Young-diagram inequalities for the SU(4) chain with pendant triangles

For each n ∈ ℤ, the sites aₙ, bₙ and cₙ have four states (colours), P swaps two sites, and

H = Σₙ [P(aₙ, aₙ₊₁) + P(aₙ, bₙ) + P(aₙ, cₙ) + P(bₙ, cₙ)].

Bound the ground-state energy per cell, e, in exact rationals.

Bounds and percentage ranges are rounded outwards (lower ends down, upper ends up), but values after ≈ are rounded to the nearest. The gap and percentages come from the printed bounds.

Averaged over n, let x = ⟨P(aₙ, aₙ₊₁)⟩, y = ⟨P(aₙ, bₙ) + P(aₙ, cₙ)⟩/2 and z = ⟨P(bₙ, cₙ)⟩, so that e = x + 2y + z. A block here is two groups of sites, with one coupling inside each and one between them. The sum P(A) of all swaps in a group equals Σ(column − row) over the boxes of its Young diagram, which has at most four rows and is written by row lengths. The swaps across are P(A; B) = P(A ∪ B) − P(A) − P(B), and α⊗β → γ gives the diagrams of A, B and A ∪ B. A block's lowest level, averaged over its images under the lattice's symmetries, is a linear inequality on the means, and a linear program combines these.

Single bonds give x ≥ −1, y ≥ −1 and z ≥ −1, so e ≥ −1 − 2 − 1 = −4. Such blocks of three or four gain nothing in x, y and z alone.

Blocks of five sites:
- P(a₁, b₂, c₂, a₃; a₂) is least for [211]⊗[1] → [2111], at −5 + 2 = −3, so x + y ≥ −3/2 (the last optimum had −2).
Then e = (x + y) + y + z ≥ −3/2 − 1 − 1 = −7/2 = −3.5. An optimal point is x = −1/2, y = −1, z = −1. Such blocks of six gain nothing in x, y and z alone.

Bring in the uncoupled p = ⟨P(aₙ, bₙ₊₁) + P(aₙ, cₙ₊₁) + P(bₙ, aₙ₊₁) + P(cₙ, aₙ₊₁)⟩/4, which must cancel in the end:
- 3P(b₁, c₁, a₂; a₁) − P(b₁, c₁, a₂) is least for [111]⊗[1] → [1111], at 3(−6 + 3) − (−3) = −6, tied with [21]⊗[1] → [211] and [3]⊗[1] → [31], so 3x + 6y − z − 2p ≥ −6.
- P(a₁, b₁, b₂, c₂, a₃; a₂) is least for [221]⊗[1] → [2211], at −5 + 2 = −3, tied with [311]⊗[1] → [3111], so 2x + 2y + p ≥ −3.
- P(b₁, c₁, b₂, c₂; a₁, a₂) is least for [211]⊗[2] → [2211], at −5 + 2 − 1 = −4, tied with [22]⊗[11] → [2211], [22]⊗[2] → [222] and [31]⊗[11] → [3111], so y + p ≥ −1.
Then e = (3/13)(3x + 6y − z − 2p) + (2/13)(2x + 2y + p) + (4/13)(y + p) + (16/13)z ≥ −18/13 − 6/13 − 4/13 − 16/13 = −44/13 ≈ −3.3846. An optimal point is x = −7/13, y = −12/13, z = −1, p = −1/13.

All two-group blocks of up to six among seven consecutive sites (ordered a₁, b₁, c₁, a₂, …), with 10 unknowns, stay at −44/13. The uncoupled p was picked with hindsight, by trying subsets of the means in this program's certificate.

From above, take products of antisymmetrized blocks. A swap is −1 inside one, and between blocks its mean is the chance of equal colours. Periods of 1, 2, 3 and 4 cells were searched.
- Single sites, repeated every two cells: give colour 1 to a₁, b₂, colour 2 to b₁, a₂ and colour 3 to c₁, c₂. Then x = 0, y = 0 and z = 0, so e ≤ 0.
- Pairs, repeated every four cells: antisymmetrize a₁a₂ in colours {1, 2}, b₁c₁ in colours {3, 4}, b₂c₂ in colours {3, 4}, a₃a₄ in colours {3, 4}, b₃c₃ in colours {1, 2} and b₄c₄ in colours {1, 2}. Then x = (−2×1 + 2×0)/4 = −1/2, y = 0 and z = −1, so e ≤ −3/2 = −1.5.
- Up to four sites, repeated every two cells: antisymmetrize a₁b₁c₁ in colours {1, 2, 3} and a₂b₂c₂ in colours {1, 2, 4}. Then x = 2/9, y = −1 and z = −1, so e ≤ −25/9 ≈ −2.7778.

Numerically, weighted clusters of 8 sites certify e ≥ −3.209 (0.7 s for the best cluster tried), and a matrix-product state of bond dimension 32 certifies e ≤ −3.040 (7 s). The gap between the rational bounds −44/13 and −25/9 is 0.607, about 15% of the best upper bound's depth below the infinite-temperature energy of 1. By the numerical bounds, the rational lower bound's own error is 28 to 57% of that gap.

The matrix-product state has x = −0.2279, y = −0.9064, z = −0.9998 and p = 0.1552 (uncertified). Its excess over −44/13, which includes its own error, is the sum of each inequality's slack times its multiplier:

inequality | slack | multiplier | product
3x + 6y − z − 2p ≥ −6 | 0.5673 | 3/13 | 0.1309
2x + 2y + p ≥ −3 | 0.8866 | 2/13 | 0.1364
y + p ≥ −1 | 0.2488 | 4/13 | 0.0766
z ≥ −1 | 0.0002 | 16/13 | 0.0002

These products, from the rounded means, add up to 0.3441.